Boundary terms in a cluster bound for the Hubbard model of poly(2,5-pentalenylene)

An infinite chain of C8H4 units is modelled by one π orbital on each of the sites A, B, C, D, E, F, G, L (carbon). Each cell's bonds, with the far end's cell offset in brackets, are of four types:
  α: A–B, A–C, F–L, G–L, with t = 2.4
  β: B–D, C–E, D–F, E–G, with t = 2.4
  γ: D–E, with t = 2.2
  δ: L–A(1), with t = 2.2
Coordination numbers are 3 for A, D, E and L, and 2 for B, C, F and G.

  H = −Σ_bonds t T_ij + Σ_sites (U/2) q_i²,

with T_ij = Σ_σ (c†_iσ c_jσ + h.c.) and q_i = n_i − 1. Here U = 4. Energies are in eV. There are n = 15/16 electrons per site, or 15/2 per cell (the neutral chain has 8 per cell, so it is doped), and e is the ground-state energy per site.

Take the cluster D0 E0 F0 L0 A1, with sites numbered 1 to 5 in that order. Sites are named by position, so B1 is site B of cell 1. Which equalities between the means of equivalent operators raise its lower bound on e most, once the weights of H's own terms are optimized?

Bounds are rounded outwards (lower ones down, upper ones up). Gaps and percentages come from the printed numbers.

Averaging a ground state over the lattice's symmetries keeps its energy and gives equivalent terms equal means. The equivalent sites are A ~ L, B ~ C ~ F ~ G and D ~ E. So if a cluster operator h has the same total coefficient, for each type of term, as one cell of H − μ Σ q_i, then 8e + 0.5μ = ⟨h⟩, which is at least the lowest level λ of h over all sectors of particle number and Sᶻ. Each bound has its own best μ, and a cluster's means refer to a mixture of the lowest states of h with the right density. The cluster has the bonds α 34, β 13, γ 12, δ 45. Equal weights give
  h = −9.6(T_13 + T_34) − 2.2(T_12 + T_45) + 2(q_1² + q_2² + q_4² + q_5²) + 8 q_3² − μ[(q_1 + q_2 + q_4 + q_5) + 4 q_3],
and e ≥ −3.1109 at μ ≈ −0.90. The largest sector has 100 states. Some of the means that should agree are (uncertified)
  q_4² 0.423, q_5² 0.269;
  q_1² 0.423, q_2² 0.269;
  q_4 −0.003, q_5 −0.089;
  q_1 −0.003, q_2 −0.089.
The optimized weights, at μ = −0.63, round to
  h = −9.6 T_34 − 9.6 T_13 − 2.2 T_12 − 2.2 T_45 + 3.86 q_4² + 0.14 q_5² + 8 q_3² + 3.86 q_1² + 0.14 q_2² + 1.25 q_4 + 0.01 q_5 + 2.52 q_3 + 1.25 q_1 + 0.01 q_2.
With 0, 1, 2, … electrons the lowest levels are about 10.96, −6.86, −20.42, −23.04, −24.836, −24.835, −24.69, −22.08, −17.63, −0.71, 21.04. The proved minimum gives e ≥ [−24.8356 + 0.63 × 0.5]/8 ≥ −3.0651. A separate certificate, not shown, has less rounded coefficients, and its own minimum over all particle numbers gives −3.0650.

Upper bounds come from trial states. Uncorrelated sites, filled at random so as to minimize just the on-site terms, have energy 0.125. A Hartree–Fock state with no appreciable local spins and about equal densities on equivalent sites gives e ≤ −2.1827. Matrix-product states of bond dimension 16, 40 and 100 give e ≤ −2.1827, −2.2598 and −2.2820. A gap is the distance from a lower bound to −2.2820, relative to the energy 0.125 + 2.2820 = 2.4070 gained over the uncorrelated sites.

If operators O₁ and O₂ are equivalent in the lattice, a multiple of O₁ − O₂ may be added to h, and the best one forces ⟨O₁⟩ = ⟨O₂⟩. We write S_i for the spin at i, X_ij = Σ_σ (c†_iσ c_jσ + h.c.)(n_i,−σ − ½), Y_ij = Σ_σ (c†_iσ c_jσ + h.c.)(n_i,−σ − n_j,−σ)², S_ij = ½ c†_i σ c_j + h.c. (σ being the Pauli matrices) and R_kij = c†_k↑ c†_k↓ (c_i↓ c_j↑ + c_j↓ c_i↑) + h.c. For the five types of operator whose means disagree most, among simple ones on up to three orbitals, imposing just the most violated relation gives
  T_14 − T_24, with mean 1.002: e ≥ −2.9190;
  Y_14 − Y_24, with mean 0.554: e ≥ −2.9553;
  q_2² T_14 − q_1² T_24, with mean 0.406: e ≥ −2.9784;
  q_5² T_14 − q_5² T_24, with mean 0.386: e ≥ −2.9848;
  S_4·S_25 − S_4·S_15, with mean 0.279: e ≥ −2.9927.
Each step below makes such trials and keeps the best, reoptimizing all coefficients. An arrow is a translation, and ~ another symmetry.
step | O₁ | O₂ | their sites | ⟨O₁⟩, ⟨O₂⟩ before | both after | lower bound | its rise as a share of the starting gap
1 | T_14 | T_24 | D0 L0 ~ E0 L0 | 0.217, −0.785 | 0.075 | −2.9190 | 19%
2 | S_5·S_14 | S_5·S_24 | A1 D0 L0 ~ A1 E0 L0 | 0.380, 0.113 | 0.285 | −2.8921 | 3.4%
3 | R_214 | R_124 | E0 D0 L0 ~ D0 E0 L0 | 0.077, −0.020 | 0.014 | −2.8856 | 0.8%
4 | S_1·S_4 | S_2·S_4 | D0 L0 ~ E0 L0 | 0.026, −0.001 | 0.019 | −2.8844 | 0.2%
5 | R_524 | R_514 | A1 E0 L0 ~ A1 D0 L0 | −0.248, −0.315 | −0.280 | −2.8825 | 0.2%
6 | T_15 | T_25 | D0 A1 ~ E0 A1 | −0.905, −0.946 | −0.920 | −2.8816 | 0.1%
7 | S_1·S_25 | S_2·S_15 | D0 E0 A1 ~ E0 D0 A1 | 0.147, 0.123 | 0.136 | −2.8811 | 0.1%
8 | X_25 | X_15 | E0 A1 ~ D0 A1 | 0.056, 0.022 | 0.022 | −2.8804 | 0.1%
9 | S_1·S_24 | S_2·S_14 | D0 E0 L0 ~ E0 D0 L0 | −0.003, −0.020 | −0.011 | −2.8798 | 0.1%
10 | q_2 T_14 | q_1 T_24 | E0 D0 L0 ~ D0 E0 L0 | −0.001, −0.023 | −0.018 | −2.8795 | 0.04%
11 | X_24 | X_14 | E0 L0 ~ D0 L0 | 0.019, 0.001 | 0.003 | −2.8793 | 0.03%

Optimizing the weights of H's terms imposes 4 relations and gives −3.0650. Whole families, with P_ij = c†_i↑ c†_i↓ c_j↓ c_j↑ + h.c., add to that:
family | more relations | lower bound | share of that gap closed
+ T_ij | 2 | −2.9024 | 21%
+ q_k² T_ij | 5 | −2.9311 | 17%
+ Y_ij | 2 | −2.9336 | 17%
+ S_k·S_ij | 5 | −2.9384 | 16%
+ R_kij | 5 | −2.9463 | 15%
+ q_k T_ij | 5 | −3.0123 | 6.7%
+ S_i·S_j | 2 | −3.0306 | 4.4%
+ P_ij | 2 | −3.0324 | 4.2%
+ q_k S_i·S_j | 5 | −3.0352 | 3.8%
+ q_k² S_i·S_j | 5 | −3.0463 | 2.4%
+ X_ij | 6 | −3.0580 | 0.9%
+ q_k q_i q_j | 1 | −3.0617 | 0.4%
+ q_i q_j | 2 | −3.0619 | 0.4%
+ q_i q_j² | 6 | −3.0624 | 0.3%
+ the families on up to two orbitals together | 24 | −2.8797 | 24%
+ the families on up to three orbitals together | 55 | −2.8783 | 24%
The first eight families' largest mismatches at the optimized weights are T_14 0.217 against T_24 −0.785; q_2² T_14 0.084 against q_1² T_24 −0.322; Y_14 0.096 against Y_24 −0.458; S_4·S_25 0.222 against S_4·S_15 −0.057; R_124 0.059 against R_214 −0.183; q_4 T_25 0.212 against q_4 T_15 0.007; S_2·S_5 0.033 against S_1·S_5 −0.089; P_15 0.055 against P_25 −0.034.
The family q_i² q_j², with two relations, gains next to nothing alone and has no row. The last row took 2 s from a warm start, and the eleven chosen relations reach 99.5% of its gain over their starting point.

The gap 0.5963 of the best bound splits among the terms of H by the difference of their uncertified means:
term | coefficient per site | mean in the bound | in the best trial state | part of the gap
q_i² on A and L | 0.5 | 0.4112 | 0.4107 | −0.0003
q_i² on B, C, F and G | 1 | 0.4169 | 0.3943 | −0.0226
q_i² on D and E | 0.5 | 0.4091 | 0.4120 | 0.0015
T_ij on α bonds | −1.2 | 1.2276 | 1.0892 | 0.1661
T_ij on β bonds | −1.2 | 1.3894 | 1.0976 | 0.3502
T_ij on γ bonds | −0.275 | 0.6548 | 0.8298 | −0.0481
T_ij on δ bonds | −0.275 | 1.3995 | 0.8561 | 0.1494
These approximate parts add up to 0.5962.

Result: −2.8783 ≤ e ≤ −2.2820 eV, a gap of 25%. The lower bound comes from adding the families on up to three orbitals together, by a separate certificate that is not shown. The best mean-field energy found, −2.1827, is too high by 0.0993 to 0.6956.